Effective mass along ∇y from the ground state's density, in an orthorhombic lattice with space group Pmm2

In the infinite continuum, H = −∇² + (∇²√ρ)/√ρ has ground state √ρ, where

ρ = 1 − 0.2 C₁ − 0.2 C₂ + 0.2 C₃ + 0.4 C₄
C₁ = cos x
C₂ = cos z
C₃ = cos x cos y
C₄ = cos x sin z

The coordinates are the phases of the reciprocal basis vectors, in which ∇² = ∂x² + 1.5∂y² + 2∂z². For small k along ∇y the lowest band is φ|k|². Bound φ = m/m*, which is also a mean-field condensate's superfluid fraction at this density.

Bounds are rounded outwards (lower ones down, upper ones up). Percentages come from the printed numbers.

For periodic u, the state √ρ exp(iκ(y + u)) has energy κ²J, where J = ⟨ρ|∇(y + u)|²⟩ is a mean over the cell. The best u is exact to order κ², so φ = min J/1.5. Subdividing the cell proves 0.15 ≤ ρ ≤ 1.85, so φ ≥ 0.15. By Cauchy–Schwarz, any conserved current also gives a lower bound. A uniform one gives φ ≥ 1/⟨1/ρ⟩ ≥ 0.88, and straight streamlines (Leggett) the mean of each line's harmonic mean, φ ≥ 0.98. At fixed y, ρ averages to 1, so no u(y) improves on φ ≤ 1.

Any u has a residual r = ∇·ρ∇(y + u), and correcting it would lower J by exactly ⟨r (−∇·ρ∇)⁻¹ r⟩. Replacing ρ there by its extremes puts the minimum between J − R/0.15 and J − R/1.85, where R = ⟨r (−∇²)⁻¹ r⟩. These eight waves are needed, with −∇²f = tf:

wave | t | mean square
f₁ = cos x sin y | 2.5 | 1/4
f₂ = sin y | 1.5 | 1/2
f₃ = sin y sin z | 3.5 | 1/4
f₄ = cos x sin y cos z | 4.5 | 1/8
f₅ = cos 2x sin y | 5.5 | 1/4
f₆ = sin 2y | 6 | 1/2
f₇ = cos 2x sin y sin z | 7.5 | 1/8
f₈ = cos 2x sin 2y | 10 | 1/4

∇y·∇C₁ = 0, ∇y·∇C₂ = 0, ∇y·∇C₃ = −1.5 f₁ and ∇y·∇C₄ = 0. So u = 0 has r = −0.3 f₁ and R = 0.3²×(1/4)/2.5 ≈ 0.009000, giving 0.9600 ≤ φ ≤ 0.9968, which gains nothing from below. Next vary u in f₁.

−∇·(C₁∇f₁) = (3/4) f₂ + (7/4) f₅
−∇·(C₂∇f₁) = (5/2) f₄
−∇·(C₃∇f₁) = (3/4) f₆ + (5/4) f₈
−∇·(C₄∇f₁) = (3/4) f₃ + (7/4) f₇

With coefficient c₁, J = 1.5 + 0.15 c₁ + 0.625 c₁². Near its minimum, u = −0.12 f₁ has J ≈ 1.49100 and
r = −0.018 f₂ + 0.036 f₃ − 0.06 f₄ − 0.042 f₅ + 0.018 f₆ + 0.084 f₇ + 0.03 f₈.
Then R ≈ 0.000548 (its largest parts being 21% from f₇, 20% from f₂ and 18% from f₄), so 0.9915 ≤ φ ≤ 0.9939. The best u has the symmetry of ∇y·∇ρ, and all such waves up to a cutoff give:

symmetrized waves in u | J/1.5 ≤ | φ ≥ | φ ≤ | width/(1 − φ) | time
2 with t ≤ 2.5 | 0.9940 | 0.9919 | 0.9938 | 29% | 0.9 ms
6 with t ≤ 4.5 | 0.9938 | 0.9925 | 0.9937 | 19% | 0.8 ms
15 with t ≤ 9 | 0.99360 | 0.99332 | 0.99358 | 4.0% | 0.8 ms
34 with t ≤ 15 | 0.993550 | 0.993511 | 0.993547 | 0.56% | 1 ms
78 with t ≤ 25.5 | 0.9935418 | 0.9935366 | 0.9935414 | 0.074% | 2 ms
172 with t ≤ 44 | 0.99354059 | 0.99354010 | 0.99354055 | 0.0070% | 4 ms
379 with t ≤ 74 | 0.99354046 | 0.99354042 | 0.99354046 | 0.00062% | 21 ms

So 1.00650153 ≤ m*/m ≤ 1.00650158. Second order in ρ − 1 gives 1 − 0.009000/1.5, which is provably too high, by about 7.1% of 1 − φ. Along ∇x, φ lies in [0.95977, 0.95978], so that direction is heavier. Along ∇z, φ lies in [0.94984, 0.94985], so that direction is heavier.

Changing the modulation gives:

ρ | second order | certified φ
1 − 0.1 C₁ − 0.1 C₂ + 0.1 C₃ + 0.2 C₄ | 0.99850 | [0.99847, 0.99848]
1 − 0.2 C₂ + 0.2 C₃ + 0.4 C₄ | 0.99400 | [0.99372, 0.99373]
1 − 0.2 C₁ + 0.2 C₃ + 0.4 C₄ | 0.99400 | [0.99363, 0.99364]
1 − 0.2 C₁ − 0.2 C₂ + 0.4 C₄ | 1 | 1
1 − 0.2 C₁ − 0.2 C₂ + 0.2 C₃ | 0.99400 | [0.99374, 0.99375]